Relaxation rate of a birth–death process with self-repressed production

A count n = 0, 1, 2, … rises by one at rate b(n) = 40/(n + 4) (self-repressed production) and falls by one at rate d(n) = 0.1n(n + 6) + 2 min(n, 6) (recombination with an excess partner + service). Bound the generator's gap Δ, with no cut-off on n.

Bounds are rounded outwards (lower ones down, upper ones up), and the constant B in Hardy's inequality is rounded up. Percentages come from the printed bounds.

For any observable f, the differences f(n+1) − f(n) decay under a tridiagonal matrix whose row n is −d(n), a(n) = b(n) + d(n+1), −b(n+1). Constants drop out, so its lowest level is Δ. A positive trial vector with successive ratios v(n) gives Chen's Barta-type bound Δ ≥ inf κ(n), κ = a(n) − d(n)/v(n−1) − b(n+1)v(n).
With v = 1, κ = (2n³ + 25n² + 103n + 540)/[10(n + 4)(n + 5)] for n ≥ 6, and runs 4.7, 127/30, 851/210, 281/70, 73/18, 373/90, 249/110, 793/330, 997/390, …. Its least value is at n = 6, so Δ ≥ 249/110.
With v = 10/9, κ = (9n⁴ + 315n³ + 3996n² + 16070n + 54200)/[900(n + 4)(n + 5)] for n ≥ 6, and runs 343/90, 3.76, 3.98, 4.33, 4.76, 5.25, …. Its least value is at n = 1, so Δ ≥ 3.76.

From π(n+1)/π(n) = b(n)/d(n+1), the equilibrium π runs 0.060, 0.221, 0.315, 0.242, 0.115, 0.037, 0.0086, …, with median 2. Hardy's inequality gives Δ ≥ 1/(4B), where B is the largest product of a tail's probability and the resistance Σ1/(πb) between it and the median. From the unrounded π, the largest on each side are 0.280 × 0.566 for n ≤ 1 and 0.163 × 1.20 for n ≥ 4. So Δ ≥ 1/(4 × 0.196) ≥ 1.27.

To force κ ≥ x, take p(n) = b(n+1)v(n) from the pivots p(n) = a(n) − x − b(n)d(n)/p(n−1):
n | b | d | a | p at x = 4.1, rounded down | at 4.2, up
0 | 10 | 0 | 12.7 | 8.6 | 8.5
1 | 8 | 2.7 | 13.6 | 6.98 | 6.86
2 | 20/3 | 5.6 | 461/30 | 5.91 | 5.73
3 | 40/7 | 8.7 | 124/7 | 5.2 | 4.84
4 | 5 | 12 | 20.5 | 4.86 | 3.91
5 | 40/9 | 15.5 | 1064/45 | 5.36 | 1.83
6 | 4 | 19.2 | 25.1 | – | −21
As p(5) ≥ (4/3)b(6), continue with v = 4/3. Then κ(6 + j) − 4.1 ≥ (3j⁴ + 141j³ + 2280j² + 13532j + 23120)/[120(j + 10)(j + 11)] ≥ 0, so Δ ≥ 4.1. The pivot −21 shows that a finite block has a level at or below 4.2, so Δ ≤ 4.2.

The same two tests, with x optimized:
pivots kept | tail v | Δ ≥ | Δ ≤ | width over the best upper bound | seconds
2 | 10/9 | 3.77 | 8.49 | 114% | 0.1
3 | 9/8 | 3.83 | 6.21 | 58% | 0.1
5 | 8/7 | 4.081 | 4.45 | 8.9% | 0.1
6 | 8/7 | 4.1311 | 4.228 | 2.3% | 0.1
8 | 11/10 | 4.13228 | 4.1372 | 0.12% | 0.1
9 | 11/10 | 4.13234 | 4.13315 | 0.020% | 0.1
11 | 21/20 | 4.13237 | 4.13240 | <0.001% | 0.1

So 4.13237 ≤ Δ ≤ 4.13240, a width of under 0.001% of the upper bound. Hardy reaches 31% of that bound, and v = 10/9 reaches 91%. The test function n has ⟨b⟩/Var n ≈ 6.63/1.60, about 1.00 times that bound (uncertified).